Cluster expansion of a lattice gas on the compressed body-centred tetragonal lattice: how to share the energy among clusters

The infinite compressed body-centred tetragonal lattice consists of the integer points (x, y, z) with all three coordinates even or all odd, with metric R² = 2x² + 2y² + z². Each site has an occupation n = 0 or 1, and H = Σ V nᵢnⱼ + Σ W nᵢnⱼnₖ + Σ Y nᵢnⱼnₖnₗ − Σ μ nᵢ, counting each pair once, with couplings labelled by symmetry class. W acts on every image of the triangle (0,0,0), (1,1,1), (0,0,2) (4 per site). Y acts on every image of the tetrahedron (1,1,−1), (0,0,0), (2,0,0), (1,1,1) (4 per site).

class | R² | example | pairs per site
1 | 4 | (0,0,0) to (0,0,2) | 1
2 | 5 | (0,0,0) to (1,1,1) | 4

Bound the ground-state energy per site, E₀, for (V₁, V₂, W, Y, μ) = (5, 2, 2, −3, 8), (3, 1, 1, −1, 7) and (3, 1, 1, 1, 21).

With spatial averages θ = ⟨n⟩, P = ⟨nᵢnⱼ⟩, T = ⟨nᵢnⱼnₖ⟩ and U = ⟨nᵢnⱼnₖnₗ⟩, the energy per site is E = V₁P₁ + 4V₂P₂ + 4WT + 4YU − μθ. If a cluster's energy ε averages to E over its symmetry images, then E₀ ≥ min ε. Equal shares divide each coefficient by the number of such terms in the cluster. Optimized shares, from a linear program, move weight between terms that are congruent under the lattice's symmetries. Consistent marginals also allow differences of congruent products that are not in H, which average to zero too. Every bound is checked exactly on all states. The clusters need not be nested, and a site's letter also stands for its value.

sites | cluster | terms in θ, P₁, P₂, T, U | states up to symmetry
6 | a (1,1,−1), b (0,0,0), c (2,0,0), d (0,2,0), e (2,2,0), f (1,1,1) | 6, 1, 8, 4, 4 | 18
8 | a (1,−1,−1), b (1,1,−1), c (0,0,0), d (2,0,0), e (1,−1,1), f (1,1,1), g (0,0,2), k (2,0,2) | 8, 4, 12, 8, 4 | 55
11 | a (1,1,−1), b (0,0,0), c (2,0,0), d (0,2,0), e (2,2,0), f (1,1,1), g (0,0,2), k (2,0,2), l (0,2,2), m (2,2,2), o (1,1,3) | 11, 6, 16, 12, 8 | 246
12 | a (0,0,−2), b (2,0,−2), c (1,−1,−1), d (1,1,−1), e (0,0,0), f (2,0,0), g (1,−1,1), k (1,1,1), l (0,0,2), m (2,0,2), o (1,−1,3), p (1,1,3) | 12, 8, 20, 16, 8 | 666

The 6-site cluster can be checked by hand. The table below lists its states up to symmetry, with their sums of the terms in θ, P₁, P₂, T, U, and their energies.
For (5, 2, 2, −3, 8), equal shares for (θ, P₁, P₂, T, U) are (−4/3, 5, 1, 2, −3), which gives ε₁ ≥ −16/3. Adding −(4/3)(a + f) + (2/3)(b + c + d + e), which averages to 0, gives ε₁′ ≥ −8/3.
For (3, 1, 1, −1, 7), equal shares are (−7/6, 3, 1/2, 1, −1), which gives ε₂ ≥ −14/3. Adding −(4/3)(a + f) + (2/3)(b + c + d + e), which averages to 0, gives ε₂′ ≥ −5/2.
For (3, 1, 1, 1, 21), equal shares are (−7/2, 3, 1/2, 1, 1), which gives ε₃ ≥ −31/2. Adding −(23/6)(a + f) + (23/12)(b + c + d + e), which averages to 0, gives ε₃′ ≥ −35/3.

abcdef | sums of its terms | 3ε₁ | 3ε₁′ | 6ε₂ | 2ε₂′ | 2ε₃ | 12ε₃′
000000 | 0, 0, 0, 0, 0 | 0 | 0 | 0 | 0 | 0 | 0
000001 | 1, 0, 0, 0, 0 | −4 | −8 | −7 | −5 | −7 | −88
000010 | 1, 0, 0, 0, 0 | −4 | −2 | −7 | −1 | −7 | −19
000011 | 2, 0, 1, 0, 0 | −5 | −7 | −11 | −5 | −13 | −101
000110 | 2, 0, 0, 0, 0 | −8 | −4 | −14 | −2 | −14 | −38
000111 | 3, 0, 2, 0, 0 | −6 | −6 | −15 | −5 | −19 | −114
001100 | 2, 0, 0, 0, 0 | −8 | −4 | −14 | −2 | −14 | −38
001101 | 3, 0, 2, 0, 0 | −6 | −6 | −15 | −5 | −19 | −114
001110 | 3, 0, 0, 0, 0 | −12 | −6 | −21 | −3 | −21 | −57
001111 | 4, 0, 3, 0, 0 | −7 | −5 | −19 | −5 | −25 | −127
011110 | 4, 0, 0, 0, 0 | −16 | −8 | −28 | −4 | −28 | −76
011111 | 5, 0, 4, 0, 0 | −8 | −4 | −23 | −5 | −31 | −140
100001 | 2, 1, 0, 0, 0 | 7 | −1 | 4 | −4 | −8 | −140
100011 | 3, 1, 2, 1, 0 | 15 | 9 | 9 | −1 | −11 | −135
100111 | 4, 1, 4, 2, 1 | 14 | 10 | 8 | 0 | −12 | −118
101101 | 4, 1, 4, 2, 0 | 23 | 19 | 14 | 2 | −14 | −130
101111 | 5, 1, 6, 3, 2 | 13 | 11 | 7 | 1 | −13 | −101
111111 | 6, 1, 8, 4, 4 | 3 | 3 | 0 | 0 | −12 | −72

For (5, 2, 2, −3, 8), take particles only where z ≡ 0 mod 3 (3-site cell, space group I4/mmm). Its moments (θ, P₁, P₂, T, U) are (1/3, 0, 0, 0, 0), so E₀ ≤ −8/3. The table gives a lowest state of each cluster under equal shares, and its lower bounds. Gaps, in brackets, are relative to the ordering energy (a uniformly random configuration’s energy minus this one’s), −1/2 + 8/3 = 13/6. Consistent marginals gain nothing over optimized shares on these clusters.

sites | lowest state | equal | optimized
6 | 011110 | −16/3 (123%) | −8/3
8 | 11000011 | −4 (62%) | −8/3
11 | 01111000001 | −40/11 (45%) | −8/3
12 | 110000110011 | −11/4 (3.8%) | −8/3

So E₀ = −8/3. On 6 sites equal shares pick 011110, which, averaged over the cluster's symmetries, gives ⟨b⟩ = 1 but ⟨a⟩ = 0, although these are congruent.

For (3, 1, 1, −1, 7), take particles only where x − z ≡ 0 mod 4 (2-site cell, space group C2/m). Its moments are (1/2, 0, 1/4, 0, 0), so E₀ ≤ −5/2. Gaps, in brackets, are relative to the ordering energy, −3/2 + 5/2 = 1. Consistent marginals gain nothing over optimized shares on these clusters.

sites | lowest state | equal | optimized
6 | 011110 | −14/3 (217%) | −5/2
8 | 11000011 | −7/2 (100%) | −5/2
11 | 01111000001 | −35/11 (68%) | −5/2
12 | 111100001111 | −46/15 (57%) | −5/2

So E₀ = −5/2.

For (3, 1, 1, 1, 21), take vacancies only where z ≡ 0 mod 3 (3-site cell, space group I4/mmm). Its moments are (2/3, 1/3, 1/3, 0, 0), so E₀ ≤ −35/3. Gaps, in brackets, are relative to the ordering energy, −8 + 35/3 = 11/3. Consistent marginals gain nothing over optimized shares on these clusters.

sites | lowest state | equal | optimized
6 | 011111 | −31/2 (105%) | −35/3
8 | 11001111 | −155/12 (34%) | −35/3
11 | 11111011111 | −166/11 (93%) | −35/3
12 | 111100001111 | −62/5 (20%) | −35/3

So E₀ = −35/3.

The linear programs for the two largest clusters took 0.1 s on 11 sites and 0.4 s on 12 sites.